The vertical singlet–triplet gap of squaric acid, by partitioning

Squaric acid, C₄H₂O₄, has the SMILES O=c1c(O)c(O)c1=O, whose order numbers its heavy atoms. It is held planar, with these (y, z) in Å: O1 (1.89, 1.64), C2 (0.85, 1.03), C3 (0.50, −0.42), O4 (1.23, −1.54), C5 (−0.85, −0.19), O6 (−1.96, −0.93), C7 (−0.69, 1.30), O8 (−1.42, 2.26), H on O4 (2.17, −1.29), H on O6 (−1.72, −1.88). Ĥ is the Coulomb Hamiltonian of 10 π electrons (48 more are frozen) in 8 orbitals: π₁² π₂² π₃² π₄² π₅² of Hartree–Fock (RHF) in cc-pVDZ, and the 3 virtual π combinations closest to the STO-3G space. Its rounded integrals define a finite-basis problem, not the continuum one. Energies are in mEh, with totals counted from E(RHF) = −452.058 Eh. The Fock levels are π₁ −673 (26% on O4), π₂ −615 (45% on O6), π₃ −579 (24% on O1), π₄ −529 (37% on O8), π₅ −374 (26% on C3), π₆ 160 (30% on C5), π₇ 172 (29% on C7) and π₈ 399. Percentages are uncertified weights of orbitals on atoms and, below, of vectors in excitations i → a of the RHF determinant (only the largest are listed). The active orbitals are then relaxed to minimize the mean energy of the two states below (CASSCF), and keep their names.

Bound G = E(triplet) − E(singlet) between the lowest states of each spin in these orbitals (labels in Cs), from growing sets of perturbatively selected configurations. Bounds are rounded outwards. Widths are taken from the printed bounds; other table entries, intermediate steps and diagnostics use unrounded values.

As an exception, the bounds on G come from the printed bounds on the two energies. The Ritz bound U is rounded up.

Each set starts from the heaviest configuration in its spin's lowest state, as found by an untimed diagonalization. The kept configurations give a Ritz bound U, with residual r. Replacing Ĥ's block among the others by anything smaller gives a lower bound, as a small Schur complement. Two choices are a flat floor q, and a scaled diagonal U + κ(D − U), with D each configuration's mean energy. The best q and κ are found from that whole block, and proved by Cholesky factorizations. For small r, the scaled bound is usually about U − e₂/κ, where e₂ = Σr²/(D − U) is the second-order correction.

The singlet (1176 ¹A′ states) starts from RHF's occupations. Its largest second-order terms are 10.0 (π₅² → π₆²), 7.91 (π₃ π₄ → π₇ π₈) and 6.24 (π₄² → π₇²). With a residual norm of 272.11 and q = 227, the flat bound is 115.80 − √(111.20² + 272.11²) ≈ −178.2.
kept | ms | U | ‖r‖ | q | flat bound | e₂ | κ | scaled bound | state that limits κ
1 | 630 | 4.6 | 272 | 227 | −178.2 | 71.1 | 0.33 | −142.9 | 21% π₄ π₅ → π₆ π₇
7 | 600 | −27.0 | 233 | 227 | −181.9 | 46.7 | 0.36 | −137.0 | 10% π₄ π₅ → π₆²
24 | 550 | −55.3 | 181 | 229 | −166.3 | 24.0 | 0.38 | −121.4 | 17% π₄ π₅ → π₆²
81 | 540 | −76.8 | 85.0 | 246 | −107.3 | 3.78 | 0.52 | −84.9 | 9.3% π₁ → π₆
220 | 680 | −80.5 | 37.6 | 505 | −83.4 | 0.625 | 0.58 | −81.8 | 5.0% π₂ π₄² π₅ → π₆² π₇²
530 | 1100 | −81.245 | 11.5 | 541 | −81.493 | 0.0529 | 0.61 | −81.339 | 13% π₂ π₃ π₄ → π₆ π₇²
With 220 kept, the scaled bound is 0.50 under the uncertified −81.304, and the flat one 2.1. Plain U − e₂ is no bound: with 1 kept it gives −66.5, above that −81.304.

The triplet (1512 ³A′ states) starts from π₅ → π₆. Left outside is a state that is 38% π₅ → π₇, too low for a useful κ. With a residual norm of 269.46 and q = 160, the flat bound is 167.61 − √(7.61² + 269.46²) ≈ −102.0.
kept | ms | U | ‖r‖ | q | flat bound | e₂ | κ | scaled bound | state that limits κ
1 | 710 | 175.3 | 269 | 160 | −102.0 | – | – | – | 38% π₅ → π₇
8 | 1400 | 145.2 | 252 | 213 | −78.5 | 60.0 | 0.17 | −33.1 | 49% π₄ → π₆
27 | 1200 | 112.4 | 198 | 214 | −61.8 | 32.8 | 0.24 | 4.2 | 46% π₄ → π₆
98 | 1200 | 82.8 | 115 | 300 | 10.7 | 8.66 | 0.35 | 55.1 | 24% π₃ → π₇
273 | 1100 | 74.1 | 52.3 | 421 | 63.0 | 1.51 | 0.55 | 70.9 | 10% π₂ π₃ → π₆ π₇
681 | 2100 | 72.46 | 16.8 | 773 | 71.99 | 0.125 | 0.61 | 72.23 | 12% π₁ π₂ π₃ → π₆ π₇²
With 273 kept, the scaled bound is 1.4 under the uncertified 72.319, and the flat one 9.3. Plain U − e₂ is no bound: with 8 kept it gives 85.2, above that 72.319. Ignoring the signs outside the kept 273, as Gershgorin's discs do, would cut κ from 0.55 to −0.75.

Row by row, with the better lower bound, G lies in [−106.6, 318.2], [−6.1, 282.2], [59.5, 233.8], [131.9, 167.7], [151.4, 155.9] and [153.475, 153.799]. The last is [4.1762, 4.1851] eV, with a width of 0.21% of the uncertified |G| = 153.6 mEh. In this space the singlet is lower, as row 3 is the first to show.

Varying C5–O6 (moving its two sides rigidly), with new orbitals and about 45% kept:
C5–O6 | singlet | energy | triplet | energy | G
1.20 Å | ¹A′, 90% RHF's occupations | [−63.29, −62.99] | ³A′, 69% π₅ → π₆ | [91.88, 92.40] | [154.87, 155.69]
1.33 Å | ¹A′, 89% RHF's occupations | [−81.339, −81.245] | ³A′, 83% π₅ → π₆ | [72.23, 72.46] | [153.475, 153.799]
1.50 Å | ¹A′, 89% RHF's occupations | [−59.78, −59.27] | ³A′, 79% π₅ → π₆ | [92.4, 93.6] | [151.67, 153.38]
1.60 Å | ¹A′, 89% RHF's occupations | [−37.07, −36.46] | ³A′, 78% π₅ → π₆ | [114.6, 116.2] | [151.06, 153.27]

So G falls at each step up to 1.50 Å.